BH⁵⁺ at a bond length of 0.25: a lower bound from the local energy, built term by term

An electron moves around two fixed nuclei on the z axis: A, of charge 5, at z = −0.125, and B, of charge 1, at z = 0.125. The boron nucleus is A, not B. The electron's distances are a from A and b from B. E is the ground-state energy. In atomic units, without the constant Coulomb energy between A and B,
  H = −∇²/2 + V, with V = −5/a − 1/b.
A large variational calculation gives E ≈ −15.9174 (computed), and the continuum starts at 0. The task is to prove a lower bound without a basis set.

The configurations are |a − b| ≤ 0.25 ≤ a + b. Let c = (a² + b² − 0.0625)/(2ab), the cosine of the angle between the directions to A and B. The lowest state is unique and has no nodes, so it is a function of a and b. With Δ = ∇²,
  |∇a|² = 1, |∇b|² = 1, ∇a·∇b = c, Δa = 2/a, Δb = 2/b.

The local energy of φ = exp(−S) is
  W = Hφ/φ = V + ΔS/2 − |∇S|²/2.
For any state ψ of this form, integration by parts gives ⟨ψ|H − W|ψ⟩ = ∫|∇ψ − ψ∇φ/φ|²/2 ≥ 0, so E ≥ inf W (Barta's inequality). Here S must be finite inside the region. It may have cusps, but no kink across a surface, which would add a delta function to W. W is concave in the coefficients of S, so optimizing them is a convex problem with one constraint for each configuration, and only a few constraints are active. Adding a multiple of f to S changes W at the rate Δf/2 − ∇S·∇f. It can raise the best bound by at most its coefficient times the sum of these rates, weighted by the active constraints' Lagrange multipliers. Limits are for ε → 0⁺. Where W diverges, the constraint is that its leading coefficient is not negative, and the rates are those of that coefficient. The rates use the printed coefficients. Multipliers and optimized values are only computed. The multipliers add up to 1, apart from those where W diverges, and negligible ones are left out. “Proved” means that W ≥ the bound, with its denominators cleared, was verified rigorously for all configurations by Bernstein subdivision. Proved bounds are rounded down, and the gaps and their percentages come from the bounds and E as printed.

Start with S = αa + βb, for which
  W = (α − 5)/a + (β − 1)/b − α²/2 − β²/2 − αβc.
With β = 1 and α = 5, E ≥ −18 is proved, which leaves a gap of 2.1 to the computed E.
At the optimum, the active constraints are:
  (1) a = 0.5, b = 0.75 (on the axis, on the side of A): W = −α²/2 − αβ − β²/2 + 2α + 4β/3 − 34/3, multiplier 1
  (2) a = 0.25 + ε, b = ε (at B): εW → β − 1, multiplier 4.7
  (3) a = ε, b = 0.25 + ε (at A): εW → α − 5, multiplier 4
Constraint (1) lies on a = b − 0.25, where
  W = (β − 1)/b − (α + β)²/2 + 4(α − 5)/(4b − 1).

Each new term comes from a scan of simple ones, with constants sized from the variational wave function. Every candidate in turn is added, with all the coefficients roughly optimized, and one is picked by how much of the gap it closes, with a penalty for a long Δf. The other candidates shown are sampled afterwards, favouring those that gain, but leaving out any that beat it or nearly tie. Pairs of the candidates shown are tried too, though some may be skipped. A pair is kept only if it looks clearly better than those tried that include the term picked and have no tiny coefficient. The search also tries dropping a term that it added earlier, or changing any constant in it. These tries are reported only when they are adopted.

Round 1. About 45 candidates are tried for a term γf, including these:
  f = (a − b)², Δf = 12 − 4a/b − 4b/a − 4c.
  f = ln(1.25 − a + b), Δf = −2/(a(1.25 − a + b)) + 2/(b(1.25 − a + b)) + 2(c − 1)/(1.25 − a + b)².
  f = ab/(a + b), Δf = −(ab − 16a⁴ − 16a³b − 16ab³ − 16b⁴)/(8ab(a + b)³).
  f = ab, Δf = 2a/b + 2b/a + 2c. It makes ε²W → −2γ² at a = 1/ε + 0.25, b = 1/ε, so γ = 0.
With all the coefficients optimized again:
  f | rates at (1), (2), (3) | weighted sum | best γ | bound
  (a − b)² | −0.33, −0.5, −0.5 | −4.7 | −0.64 | −16.27
  ln(1.25 − a + b) | −0.44, 1, −0.67 | 1.6 | 1.9 | −16.14
  ab/(a + b) | −2.2, 1, 1 | 6.5 | 1.2 | −16.91
Keep ln(1.25 − a + b), so that S = αa + βb + γ ln(1.25 − a + b).
With γ = 1.9, β = −0.84 and α = 6.34, E ≥ −16.15 is proved, which leaves a gap of 0.23.
At the optimum, the active constraints are:
  (1) a = 0.178, b = 0.315 (on the side of A): multiplier 0.89
  (2) a = 0.37, b = 0.12 (on the axis, on the side of B): multiplier 0.11
Constraint (2) lies on a = 0.25 + b, where
  W = (β + γ − 1)/b − (α + β)²/2 + 4(α − γ − 5)/(1 + 4b).

Round 2. About 45 candidates are tried for a term δf, including these:
  f = ln(0.2 + a + b), Δf = 2/(a(0.2 + a + b)) + 2/(b(0.2 + a + b)) − 2(1 + c)/(0.2 + a + b)².
  f = 1/(a + b), Δf = −1/(8ab(a + b)³).
  f = b²/(0.05 + b²), Δf = −40(20b² − 3)/(1 + 20b²)³.
  f = (a − b)²/(0.05 + (a − b)²), Δf = 5(1 − 108a² + 216ab − 108b² + 320a⁴ − 1280a³b + 1920a²b² − 1280ab³ + 320b⁴)/(2ab(1 + 20a² − 40ab + 20b²)³).
  f = (a − b)⁵, Δf = 10(a − b)⁴/a − 10(a − b)⁴/b + 40(1 − c)(a − b)³.
With all the coefficients optimized again:
  f | rates at (1), (2) | weighted sum | best δ | bound
  ln(0.2 + a + b) | −3.4, −4.1 | −3.5 | −0.054 | −15.958
  1/(a + b) | 27, 34 | 28 | 0.0041 | −16.040
  b²/(0.05 + b²) | −4.3, 9.5 | −2.8 | −0.039 | −16.069
  (a − b)²/(0.05 + (a − b)²) | −2.8, −11 | −3.7 | −0.0025 | −16.134
  (a − b)⁵ | −0.019, −0.11 | −0.029 | −0.69 | −16.127
Keep ln(0.2 + a + b), so that S = αa + βb + γ ln(1.25 − a + b) + δ ln(0.2 + a + b).
With δ = −0.054, γ = 1.86, β = −0.74 and α = 6.376, E ≥ −15.96 is proved, which leaves a gap of 0.043.
At the optimum, the active constraints are:
  (1) a = 0.236, b = 0.373 (on the side of A): multiplier 0.9194
  (2) a = 0.055, b = 0.195 (between A and B, on the side of A): multiplier 0.08
  (3) a = 0.43, b = 0.18 (on the axis, on the side of B): multiplier 0.0006
  (4) a = 0.25 + ε, b = ε (at B): εW → β + γ + 20δ/9 − 1, multiplier 0.71
Constraint (2) lies on a = 0.125 + 0.5ℓ, b = 0.125 − 0.5ℓ for some ℓ, where
  W = 8(9α + 20δ − 45)/(9(1 + 4ℓ)) − 32γ/((1 + 4ℓ)(5 − 4ℓ)) + 8(9β + 20δ − 9)/(9(1 − 4ℓ)) + 32γ/((1 − 4ℓ)(5 − 4ℓ)) − 32γ/(5 − 4ℓ)² − (α − β − 8γ/(5 − 4ℓ))²/2.

Round 3. Try other constants in the term ln(1.25 − a + b), written as ln(0.25 + k − a + b):
  k = 0.2: −16.076
  k = 0.5: −15.948
Keep k = 0.5, so that S = αa + βb + γ ln(0.75 − a + b) + δ ln(0.2 + a + b).
With δ = −0.054, γ = 0.72, β = −0.2076 and α = 5.84, E ≥ −15.949 is proved, which leaves a gap of 0.032.
At the optimum, the active constraints are:
  (1) a = 0.32, b = 0.29 (on the side of B): multiplier 0.97
  (2) a = 0.14, b = 0.11 (between A and B, on the side of B): multiplier 0.03
  (3) a = ε, b = 0.25 + ε (at A): εW → α − γ + 20δ/9 − 5, multiplier 1.9

Round 4. About 40 candidates are tried for a term ηf, including these:
  f = ln(0.75 + a − b), Δf = 2/(a(0.75 + a − b)) − 2/(b(0.75 + a − b)) + 2(c − 1)/(0.75 + a − b)².
  f = ln(0.3 + ab), Δf = 2a/(b(0.3 + ab)) + 2b/(a(0.3 + ab)) + 2c/(0.3 + ab) − a²/(0.3 + ab)² − b²/(0.3 + ab)² − 2abc/(0.3 + ab)².
  f = ab/(0.3 + ab), Δf = −15(3 − 144a² − 10ab − 144b² + 160a³b + 160ab³)/(8ab(3 + 10ab)³).
  f = (a − b)²/(0.05 + (a − b)²).
  f = ln(a² + b²), Δf = (1 + 16a² + 16b²)/(4(a² + b²)²).
  f = ln(0.35 − a + b), Δf = −2/(a(0.35 − a + b)) + 2/(b(0.35 − a + b)) + 2(c − 1)/(0.35 − a + b)².
  f = a², Δf = 6. It makes ε²W → −2η² at a = 1/ε + 0.25, b = 1/ε, so η = 0.
With all the coefficients optimized again:
  f | rates at (1), (2), (3) | weighted sum | best η | bound
  ln(0.75 + a − b) | −2.7, −16, 2 | 0.70 | 0.030 | −15.940
  ln(0.3 + ab) | −1.3, 3.7, 0.83 | 0.43 | 0.016 | −15.945
  ab/(0.3 + ab) | −1.73, 3.55, 0.833 | 0.011 | no gain (meaning under about 1% of what is left to gain)
  (a − b)²/(0.05 + (a − b)²) | 10, 60, −2.0 | 7.7 | 0.00035 | −15.947
  ln(a² + b²) | −16, 180, 0 | −10 | no gain
  ln(0.35 − a + b) | 2.0, 12, −1.7 | −0.93 | −0.019 | −15.930
Keep ln(0.35 − a + b), so that S = αa + βb + γ ln(0.75 − a + b) + δ ln(0.2 + a + b) + η ln(0.35 − a + b).
With η = −0.0186, δ = −0.055, γ = 0.77, β = −0.2303 and α = 5.8617, E ≥ −15.9312 is proved, which leaves a gap of 0.014.
At the optimum, the active constraints are:
  (1) a = 0.323, b = 0.287 (on the side of B): multiplier 0.89
  (2) a = 0.2, b = 0.4 (on the side of A): multiplier 0.07
  (3) a = 0.02, b = 0.23 (between A and B, on the side of A): multiplier 0.04
  (4) a = 0.25 + ε, b = ε (at B): εW → β + 2γ + 20δ/9 + 10η − 1, multiplier 0.14

Round 5. About 40 candidates are tried for a term ζf, including these:
  f = ln(0.02 + (a − b)²), Δf = 4(a − b)/(a(0.02 + (a − b)²)) − 4(a − b)/(b(0.02 + (a − b)²)) + 4(1 − c)/(0.02 + (a − b)²) + 8(a − b)²(c − 1)/(0.02 + (a − b)²)².
  f = ln(0.05 + b²), Δf = 6/(0.05 + b²) − 4b²/(0.05 + b²)².
  f = ln(a² + b²).
  f = 1/(a + b).
  f = ln(a + b), Δf = 2/(a(a + b)) + 2/(b(a + b)) − 2(1 + c)/(a + b)².
The rates are left out, because not all their weighted sums are reliable.
With all the coefficients optimized again:
  f | best ζ | bound
  ln(0.02 + (a − b)²) | no gain
  ln(0.05 + b²) | −0.0012 | −15.9298
  ln(a² + b²) | no gain
  1/(a + b) | −0.00032 | −15.9260
  ln(a + b) | 0.0039 | −15.9256
Keep ln(a + b), so that S = αa + βb + γ ln(0.75 − a + b) + δ ln(0.2 + a + b) + η ln(0.35 − a + b) + ζ ln(a + b).
With ζ = 0.004, η = −0.0186, δ = −0.064, γ = 0.769, β = −0.22455 and α = 5.865, E ≥ −15.9259 is proved, which leaves a gap of 0.0085.
At the optimum, the active constraints are:
  (1) a = 0.26, b = 0.47 (on the side of A): multiplier 0.623
  (2) a = 0.18, b = 0.144 (on the side of B): multiplier 0.25
  (3) a = 0.058, b = 0.266 (on the side of A): multiplier 0.08
  (4) a = 0.49, b = 0.24 (on the axis, on the side of B): multiplier 0.04
  (5) a = 0.39, b = 0.35 (on the side of B): multiplier 0.005
  (6) a = 0.28, b = 0.03 (on the axis, on the side of B): multiplier 0.002

Round 6. About 35 candidates are tried for a term κf, including these:
  f = a². It makes ε²W → −2κ² at a = 1/ε + 0.25, b = 1/ε, so κ = 0.
  f = (a − b)².
  f = ln(1 + a), Δf = 2/(a(1 + a)) − 1/(1 + a)².
  f = ln(0.45 + a − b), Δf = 2/(a(0.45 + a − b)) − 2/(b(0.45 + a − b)) + 2(c − 1)/(0.45 + a − b)².
With all the coefficients optimized again:
  f | rates at (1), (2), (3), (4), (5), (6) | weighted sum | best κ | bound
  (a − b)² | −0.43, 1.9, −3.2, −1.1, 0.35, −15 | −0.12 | −0.039 | −15.9239
  ln(1 + a) | −1.6, 0.44, 11, −2.6, −2.3, −1.7 | −0.13 | no gain
  ln(0.45 + a − b) | 4.42, −17.7, 33.3, −3.04, −3.37, −42.5 | 0.77 | 0.00094 | −15.9254
Keep (a − b)², so that S = αa + βb + γ ln(0.75 − a + b) + δ ln(0.2 + a + b) + η ln(0.35 − a + b) + ζ ln(a + b) + κ(a − b)².
With κ = −0.04, ζ = 0.004, η = −0.0135, δ = −0.064, γ = 0.688, β = −0.1342 and α = 5.7742, E ≥ −15.9242 is proved, which leaves a gap of 0.0068.

In all, S = 5.7742a − 0.1342b + 0.688 ln(0.75 − a + b) − 0.064 ln(0.2 + a + b) − 0.0135 ln(0.35 − a + b) + 0.004 ln(a + b) − 0.04(a − b)²
gives E ≥ −15.9242. The gap is 0.33% of the first one, and 0.043% of the binding energy. Optimized, all the terms give −15.9239, and leaving out one that was added earlier would give:
  without ln(0.75 − a + b): −15.969
  without ln(0.2 + a + b): −15.965
  without ln(0.35 − a + b): −15.9306
  without ln(a + b): −15.9287